Intermediate Hamiltonians for a harmonic trap with a Gaussian dimple

In the continuum in three dimensions, H = −½∇² + V(r) (ħ = 1, unit mass), with V(r) = r²/2 − e^(−8r²). Bound the lowest level E with ℓ = 0 and with ℓ = 1, by splitting off a solvable harmonic Hamiltonian H₀ and projecting the rest on N functions. Errors, in brackets, are relative to the kinetic energy.

Bounds are rounded outwards (lower ones down, upper ones up). Errors come from the printed numbers.

Write H = H₀ + W with W > 0. By Cauchy–Schwarz, W ≥ Σ|i⟩(B⁻¹)ᵢⱼ⟨j| for any N functions, where Bᵢⱼ = ⟨i|1/W|j⟩. Bazley takes H₀'s lowest eigenstates, so the levels are bounded below by those of an N×N matrix, but capped at the first level of H₀ that is left out. Ritz's upper bound uses ⟨i|W|j⟩ in place of B⁻¹. Integrals and eigenvalues are enclosed in interval arithmetic, and errors are measured from the middle of a validated node count's interval. The tables give that matrix's lowest eigenvalue, the cap, and the resulting bounds.

For ℓ = 0, 1.460797 < E < 1.460798, with a kinetic energy near 0.778, and the next level is between 3.45399 and 3.45400, with a kinetic energy near 1.78. The base potential 0.5r² − 1.25 leaves W = 1.25 − e^(−8r²). H₀'s levels begin 1/4, 9/4 and 4.25, and its first two reduced radial functions are r e^(−r²/2) and (1 − 2r²/3)r e^(−r²/2). In the first, ⟨1/W⟩ ≈ 0.838849, whose inverse 1.19211 replaces ⟨W⟩ = 131/108 ≈ 1.21296. For N = 2, with normalized functions, B ≈ [[0.838849, 0.0435375], [0.0435375, 0.849185]] and B⁻¹ ≈ [[1.19529, −0.0612822], [−0.0612822, 1.18074]].
N | matrix's lowest | cap | lower | Ritz | lower, next level
1 | 1.4421 | 9/4 | 1.442 (2.4%) | 1.4630 (0.28%) | 2.25 (68%)
2 | 1.4434 | 4.25 | 1.443 (2.3%) | 1.4622 (0.18%) | 3.432 (1.2%)
3 | 1.4456 | 6.25 | 1.445 (2.0%) | 1.46173 (0.12%) | 3.434 (1.1%)
4 | 1.4479 | 8.25 | 1.447 (1.8%) | 1.46147 (0.086%) | 3.436 (1.0%)
6 | 1.4518999 | 49/4 | 1.4518 (1.2%) | 1.46116 (0.047%) | 3.441 (0.73%)

Lowering the base to 0.5r² − 4.2 makes W more nearly constant, but lowers the caps. In its lowest state, ⟨1/W⟩ ≈ 0.240418, whose inverse 4.15942 replaces ⟨W⟩ = 562/135 ≈ 4.16296. For N = 2, with normalized functions, B ≈ [[0.240418, 0.00254377], [0.00254377, 0.240909]] and B⁻¹ ≈ [[4.15989, −0.0439245], [−0.0439245, 4.15141]].
N | matrix's lowest | cap | lower | Ritz | lower, next level
1 | 1.45942 | −0.7 | −0.70 (278%) | 1.4630 (0.28%) | −0.70 (233%)
2 | 1.45892 | 1.3 | 1.300 (21%) | 1.4622 (0.18%) | 1.30 (121%)
3 | 1.4588997 | 3.3 | 1.4588 (0.26%) | 1.46173 (0.12%) | 3.30 (8.7%)
4 | 1.45904 | 5.3 | 1.4590 (0.23%) | 1.46147 (0.086%) | 3.4517 (0.13%)
6 | 1.45943 | 9.3 | 1.4594 (0.18%) | 1.46116 (0.047%) | 3.4521 (0.11%)
The cap sets the lower bound on E at N = 1 and 2.
The lowered base gives the better lower bound on E at N = 3, 4 and 6.

For ℓ = 1, 2.4958045 < E < 2.4958046, with a kinetic energy near 1.25, and the next level is between 4.491652 and 4.491653, with a kinetic energy near 2.26. With the base 0.5r² − 1.25, H₀'s levels begin 5/4, 3.25 and 5.25, and its first two reduced radial functions are r²e^(−r²/2) and (1 − 2r²/5)r²e^(−r²/2). In the first, ⟨1/W⟩ ≈ 0.803301, whose inverse 1.244863 replaces ⟨W⟩ = 1211/972 ≈ 1.24588. For N = 2, with normalized functions, B ≈ [[0.80330104, 0.0047041849], [0.0047041849, 0.80674334]] and B⁻¹ ≈ [[1.2449058, −0.0072591454], [−0.0072591454, 1.2395939]].
N | matrix's lowest | cap | lower | Ritz | lower, next level
1 | 2.494863 | 3.25 | 2.49486 (0.076%) | 2.495885 (0.0064%) | 3.25 (55%)
2 | 2.494879 | 5.25 | 2.49487 (0.075%) | 2.495869 (0.0052%) | 4.4896 (0.091%)
3 | 2.494921 | 7.25 | 2.49492 (0.071%) | 2.495857 (0.0042%) | 4.4896 (0.091%)
4 | 2.494978 | 9.25 | 2.49497 (0.067%) | 2.495848 (0.0035%) | 4.4897 (0.086%)
6 | 2.495115 | 53/4 | 2.49511 (0.056%) | 2.495834 (0.0024%) | 4.4900 (0.073%)

Lowering the base to 0.5r² − 4.2 makes W more nearly constant, but lowers the caps. In its lowest state, ⟨1/W⟩ ≈ 0.238341, whose inverse 4.195669 replaces ⟨W⟩ = 5098/1215 ≈ 4.19588. For N = 2, with normalized functions, B ≈ [[0.2383410, 0.0003465143], [0.0003465143, 0.2385868]] and B⁻¹ ≈ [[4.195678, −0.006093642], [−0.006093642, 4.191356]].
N | matrix's lowest | cap | lower | Ritz | lower, next level
1 | 2.495669 | 0.3 | 0.30 (176%) | 2.495885 (0.0064%) | 0.30 (185%)
2 | 2.495659 | 2.3 | 2.30 (16%) | 2.495869 (0.0052%) | 2.30 (97%)
3 | 2.495658 | 4.3 | 2.49565 (0.012%) | 2.495857 (0.0042%) | 4.30 (8.5%)
4 | 2.495663 | 6.3 | 2.49566 (0.012%) | 2.495848 (0.0035%) | 4.49134 (0.014%)
6 | 2.495680 | 10.3 | 2.49568 (0.010%) | 2.495834 (0.0024%) | 4.49137 (0.013%)
The cap sets the lower bound on E at N = 1 and 2.
The lowered base gives the better lower bound on E at N = 3, 4 and 6.